Do the charges −1, −1.1 and 3/2 bind at masses 1, 1/2 and 1/4?

In the 3D continuum (ħ = 1), three particles with masses 1, 1/2 and 1/4 and charges −1, −1.1 and 3/2 have
H = p₁²/2 + p₂² + 2p₃² + 1.1/r₁₂ − 3/(2r₁₃) − 1.65/r₂₃.
E is the bottom of the spectrum at zero total momentum.

Final and intermediate bounds are rounded outwards (lower ones down, upper ones up), with their coefficients rounded in the safe direction. Percentages come from the printed numbers.

1. The threshold. The atom 13 has reduced mass 0.2 and energy −0.225 and the atom 23 has reduced mass 1/6 and energy −0.226875, so binding means E < −0.226875. Far away, particle 1 feels −0.4/r, which guarantees some binding but not how much.

2. One exponential. Any state's mean energy bounds E from above. Put r₁₂ = x + y, r₁₃ = x + z, r₂₃ = y + z, with volume r₁₂r₁₃r₂₃ dx dy dz. For the weight exp(−αx − βy − γz), let Π = αβγ. In units of 1/Π³, the overlap (the integral of 1) is 2(α + β + γ)(αβ + αγ + βγ) − 4Π, and the integral of 1/r₁₂ is 2α²β² + (α + β + γ)Π. By parts, ψ = e^(−F) has ⟨p²⟩ = ⟨∇²F⟩/2. Between two exponentials with exponents a, b and a′, b′ at a particle, its p² gives (a + b)(a′ + b′) − (ab′ + a′b)(1 − cos θ), with θ the angle there, and the integral of 1 − cos θ₁ is 4α²(β + γ). Take ψ = exp(−r₁₂/2 − 7r₁₃/2 − 3r₂₃).
ψ² has (α, β, γ) = (8, 7, 13), Π = 728 and overlap 2·28·251 − 4·728 = 11144. 1/r₁₂ gives 2·56² + 20384 = 26656, 1/r₁₃ gives 2·104² + 20384 = 42016 and 1/r₂₃ gives 2·91² + 20384 = 36946.
Then p₁² gives (1/2)·26656 + (7/2)·42016 = 160384, p₂² gives (1/2)·26656 + 3·36946 = 124166 and p₃² gives (7/2)·42016 + 3·36946 = 257894. The kinetic energy is (1/2)·160384 + 124166 + 2·257894 = 720146 and the net attraction is −1.1·26656 + (3/2)·42016 + 1.65·36946 = 94663.3.
Multiplying the exponents by λ gives ⟨H⟩ ≤ 64.6219λ² − 8.49455λ. At λ ≈ 0.06573, E ≤ −8.49455²/(4·64.6219) ≤ −0.27915. That is 23.0% below −0.226875.

3. Two exponentials. Take ψ = φ + 2χ/3, with φ = exp(−r₁₂ − 6r₁₃ − 2r₂₃) and χ = exp(−r₁₂ − 2r₁₃ − 6r₂₃).
φ² has (α, β, γ) = (14, 6, 16), Π = 1344 and overlap 2·36·404 − 4·1344 = 23712. 1/r₁₂ gives 2·84² + 48384 = 62496, 1/r₁₃ gives 2·224² + 48384 = 148736 and 1/r₂₃ gives 2·96² + 48384 = 66816.
Then p₁² gives 62496 + 6·148736 = 954912, p₂² gives 62496 + 2·66816 = 196128 and p₃² gives 6·148736 + 2·66816 = 1026048. The kinetic energy is (1/2)·954912 + 196128 + 2·1026048 = 2725680 and the net attraction is −1.1·62496 + (3/2)·148736 + 1.65·66816 = 264604.8.
φχ has (α, β, γ) = (10, 10, 16), Π = 1600 and overlap 2·36·420 − 4·1600 = 23840. 1/r₁₂ gives 2·100² + 57600 = 77600, 1/r₁₃ gives 2·160² + 57600 = 108800 and 1/r₂₃ gives 2·160² + 57600 = 108800. The three 1 − cos θ give 10400, 10400 and 20480.
Then p₁² gives 21·23840 − 8·10400 = 417440, p₂² gives 21·23840 − 8·10400 = 417440 and p₃² gives 64·23840 − 40·20480 = 706560. The kinetic energy is (1/2)·417440 + 417440 + 2·706560 = 2039280 and the net attraction is −1.1·77600 + (3/2)·108800 + 1.65·108800 = 257360.
χ² has (α, β, γ) = (6, 14, 16), Π = 1344 and overlap 2·36·404 − 4·1344 = 23712. 1/r₁₂ gives 2·84² + 48384 = 62496, 1/r₁₃ gives 2·96² + 48384 = 66816 and 1/r₂₃ gives 2·224² + 48384 = 148736.
Then p₁² gives 62496 + 2·66816 = 196128, p₂² gives 62496 + 6·148736 = 954912 and p₃² gives 2·66816 + 6·148736 = 1026048. The kinetic energy is (1/2)·196128 + 954912 + 2·1026048 = 3105072 and the net attraction is −1.1·62496 + (3/2)·66816 + 1.65·148736 = 276892.8.
Relative to φ², the other two have the weights (4/3)·(21/25)³ = 0.790272 and (4/9)·1³ = 4/9. The sums are about 53090.8 for the norm, 5717300 for the kinetic energy and 591053 for the attraction.
Multiplying the exponents by λ gives ⟨H⟩ ≤ 107.690λ² − 11.1328λ. At λ ≈ 0.05169, E ≤ −11.1328²/(4·107.690) ≤ −0.28772.

Result: E ≤ −0.28772. The system is bound by at least 0.28772 − 0.226875 ≥ 0.06084, or about 26.8% of the atom's binding energy. A large basis gives −0.29774 (uncertified), so the proof finds about 86% of the binding.
Step 3's state has ⟨1/r₁₂⟩ ≤ 0.148, ⟨1/r₁₃⟩ ≈ 0.257 and ⟨1/r₂₃⟩ ≈ 0.213. So it stays below −0.226875 while the coefficient of 1/r₁₂ is under 1.1 + 0.06084/0.148 ≥ 1.51.

Second case. Three particles with masses 1, 1/2 and 1/4 and charges −1, −1.2 and 3/2 have
H = p₁²/2 + p₂² + 2p₃² + 1.2/r₁₂ − 3/(2r₁₃) − 1.8/r₂₃.

1. The threshold. The atom 13 has reduced mass 0.2 and energy −0.225 and the atom 23 has reduced mass 1/6 and energy −0.27, so binding means E < −0.27. Far away, particle 1 feels −0.3/r, which guarantees some binding but not how much.

2. One exponential. Take ψ = exp(−r₁₂/2 − 3r₁₃ − 7r₂₃/2).
ψ² has (α, β, γ) = (7, 8, 13), Π = 728 and overlap 2·28·251 − 4·728 = 11144. 1/r₁₂ gives 2·56² + 20384 = 26656, 1/r₁₃ gives 2·91² + 20384 = 36946 and 1/r₂₃ gives 2·104² + 20384 = 42016.
Then p₁² gives (1/2)·26656 + 3·36946 = 124166, p₂² gives (1/2)·26656 + (7/2)·42016 = 160384 and p₃² gives 3·36946 + (7/2)·42016 = 257894. The kinetic energy is (1/2)·124166 + 160384 + 2·257894 = 738255 and the net attraction is −1.2·26656 + (3/2)·36946 + 1.8·42016 = 99060.6.
Multiplying the exponents by λ gives ⟨H⟩ ≤ 66.2469λ² − 8.88914λ. At λ ≈ 0.06709, E ≤ −8.88914²/(4·66.2469) ≤ −0.29819. That is 10.4% below −0.27.

3. Two exponentials. Take ψ = φ + 2χ/3, with φ = exp(−r₁₂ − 7r₁₃ − 3r₂₃) and χ = exp(−r₁₂ − 2r₁₃ − 7r₂₃).
φ² has (α, β, γ) = (16, 8, 20), Π = 2560 and overlap 2·44·608 − 4·2560 = 43264. 1/r₁₂ gives 2·128² + 112640 = 145408, 1/r₁₃ gives 2·320² + 112640 = 317440 and 1/r₂₃ gives 2·160² + 112640 = 163840.
Then p₁² gives 145408 + 7·317440 = 2367488, p₂² gives 145408 + 3·163840 = 636928 and p₃² gives 7·317440 + 3·163840 = 2713600. The kinetic energy is (1/2)·2367488 + 636928 + 2·2713600 = 7247872 and the net attraction is −1.2·145408 + (3/2)·317440 + 1.8·163840 = 596582.4.
φχ has (α, β, γ) = (11, 12, 19), Π = 2508 and overlap 2·42·569 − 4·2508 = 37764. 1/r₁₂ gives 2·132² + 105336 = 140184, 1/r₁₃ gives 2·209² + 105336 = 192698 and 1/r₂₃ gives 2·228² + 105336 = 209304. The three 1 − cos θ give 15004, 17280 and 33212.
Then p₁² gives 24·37764 − 9·15004 = 771300, p₂² gives 32·37764 − 10·17280 = 1035648 and p₃² gives 90·37764 − 55·33212 = 1572100. The kinetic energy is (1/2)·771300 + 1035648 + 2·1572100 = 4565498 and the net attraction is −1.2·140184 + (3/2)·192698 + 1.8·209304 = 497573.4.
χ² has (α, β, γ) = (6, 16, 18), Π = 1728 and overlap 2·40·492 − 4·1728 = 32448. 1/r₁₂ gives 2·96² + 69120 = 87552, 1/r₁₃ gives 2·108² + 69120 = 92448 and 1/r₂₃ gives 2·288² + 69120 = 235008.
Then p₁² gives 87552 + 2·92448 = 272448, p₂² gives 87552 + 7·235008 = 1732608 and p₃² gives 2·92448 + 7·235008 = 1829952. The kinetic energy is (1/2)·272448 + 1732608 + 2·1829952 = 5528736 and the net attraction is −1.2·87552 + (3/2)·92448 + 1.8·235008 = 456624.
Relative to φ², the other two have the weights (4/3)·(640/627)³ ≈ 1.417999 and (4/9)·(40/27)³ ≈ 1.445127. The sums are about 143705 for the norm, 21711500 for the kinetic energy and 1962020 for the attraction.
Multiplying the exponents by λ gives ⟨H⟩ ≤ 151.084λ² − 13.6531λ. At λ ≈ 0.04518, E ≤ −13.6531²/(4·151.084) ≤ −0.30844.

Result: E ≤ −0.30844. The system is bound by at least 0.30844 − 0.27 = 0.03844, or about 14.2% of the atom's binding energy. A large basis gives −0.31911 (uncertified), so the proof finds about 78% of the binding.
Step 3's state has ⟨1/r₁₂⟩ ≤ 0.149, ⟨1/r₁₃⟩ ≈ 0.228 and ⟨1/r₂₃⟩ ≈ 0.252. So it stays below −0.27 while the coefficient of 1/r₁₂ is under 1.2 + 0.03844/0.149 ≥ 1.45.